Gap at charge neutrality of a Dirac cone in a rectangular superlattice with plane group pm

In the infinite plane, H = σ·p + U + mσz with p = −i∇ and

U = 0.1 C₁ + 0.1 C₃
m = 0.3 − 0.1 C₂
C₁ = cos y
C₂ = sin y
C₃ = cos x cos y

The coordinates are the phases of the reciprocal basis vectors b₁ and b₂, the second anticlockwise of the first, and energies are in units of ħ|b₁| times the cone's velocity. Reciprocal vectors G = (h, j) have integer entries, and |G|² = h² + 0.5j². Number the bands in order as …, −1, 1, …, continuing from the bare cones. Bound Δ = min E₁(k) − max E₋₁(k).

Bounds, including those on ‖W‖ and |k| below, are rounded outwards (lower ones down, upper ones up). Percentages and bounds on Δ come from the printed numbers.

Subdivision bounds the two entries of W = U + mσz: 0.07 ≤ 0.3 + 0.1 C₁ − 0.1 C₂ + 0.1 C₃ ≤ 0.53 and −0.53 ≤ −0.3 + 0.1 C₁ + 0.1 C₂ + 0.1 C₃ ≤ −0.07. So ‖W‖ ≤ 0.53.

H has no lowest level, so a truncated matrix A gives no bound by itself. In the window |E| < 0.7, and for |k| ≤ 0.613, an omitted wave keeps a margin d = |G| − 0.613 − 0.53 − 0.7. If every d is positive, the omitted block of H − E has an inverse between ±1/d, even while W is being switched on. So by the Schur complement, with N states kept, bands −1 and 1 lie between levels N/2 and N/2 + 1 of A − R and the same levels of A + R, where R = Σ W|p⟩⟨p|W/d over the omitted states. A bound counts only if it falls inside the window. Where a coarse search puts the edges:

states | least d | E₋₁ at (0, 0), in A | certified | E₁ at (0, 0), in A | certified
22 | (√3 − 0.613) − 1.23 ≈ −0.11 | −0.2877 | no bound | 0.2877 | no bound
46 | (√5.5 − 0.613) − 1.23 ≈ 0.50 | −0.28767 | [−0.28768, −0.28766] | 0.28767 | [0.28766, 0.28768]

The lattice's symmetries, with the spin turned to match and time reversed for each reflection, leave 1/2 of the zone, a quadrilateral with corners X = (1/2, 0), X′ = (−1/2, 0), S = (1/2, 1/2) and S′ = (−1/2, 1/2).

k | bare cones | E₋₁ | E₁
(0, 0) | 0, 0 | [−0.288, −0.287] | [0.287, 0.288]
(0, 1/2) | −0.35, 0.35 | [−0.403, −0.402] | [0.402, 0.403]
X | −0.50, 0.50 | [−0.556, −0.555] | [0.555, 0.556]
S | −0.61, 0.61 | [−0.604, −0.602] | [0.602, 0.604]

A is affine in k. On a triangle, the top Ritz value of A + R in the centre's states up to band −1 is convex, and so greatest at a corner. Six triangles give E₋₁ ≤ −0.256:

corners | top Ritz value there
(−1/4, 1/8), X′, S′ | −0.364, −0.531, −0.575
(0, 1/4), (−1/4, 1/8), S′ | −0.266, −0.364, −0.550
(0, 1/4), S, S′ | −0.322, −0.433, −0.354
(1/4, 1/8), S, (0, 1/4) | −0.382, −0.575, −0.273
X, X′, (0, 1/4) | −0.301, −0.256, −0.312
X, S, (1/4, 1/8) | −0.539, −0.577, −0.383

For E₁, add to A − R a large multiple of the projector on the centre's states up to band −1. By its rank, the least eigenvalue is still at most the level that bounds E₁. That is concave, and so least at a corner. Six triangles give E₁ ≥ 0.251:

corners | least eigenvalue there
(−1/4, 1/8), X′, S′ | 0.364, 0.531, 0.574
(0, 1/4), (−1/4, 1/8), S′ | 0.265, 0.364, 0.548
(0, 1/4), S, S′ | 0.321, 0.428, 0.349
(1/4, 1/8), S, (0, 1/4) | 0.381, 0.574, 0.272
X, X′, (0, 1/4) | 0.296, 0.251, 0.312
X, S, (1/4, 1/8) | 0.539, 0.576, 0.383

Conversely, E₋₁ ≥ −0.287354 at about (−0.014, 0), found by the bisection below, and E₁ ≤ 0.287354 there too, so Δ ≤ 0.574708. The slack is the distance to that, as a share of its size. Now bisect the worst cell repeatedly, each half keeping its parent's bound if that is better.

triangles | max E₋₁ ≤ | min E₁ ≥ | Δ ≥ | slack | time
6 + 6 | −0.256 | 0.251 | 0.507 | 12% | 60 ms
24 + 24 | −0.276 | 0.276 | 0.552 | 4.0% | 0.3 s
100 + 100 | −0.287346 | 0.287346 | 0.574692 | 0.0028% | 1.3 s

So 0.574692 ≤ Δ ≤ 0.574708. Discarding the cells whose bounds rule them out puts the maximum within 0.017 of (−0.014, 0) and the minimum within 0.017 of (−0.014, 0), up to symmetry.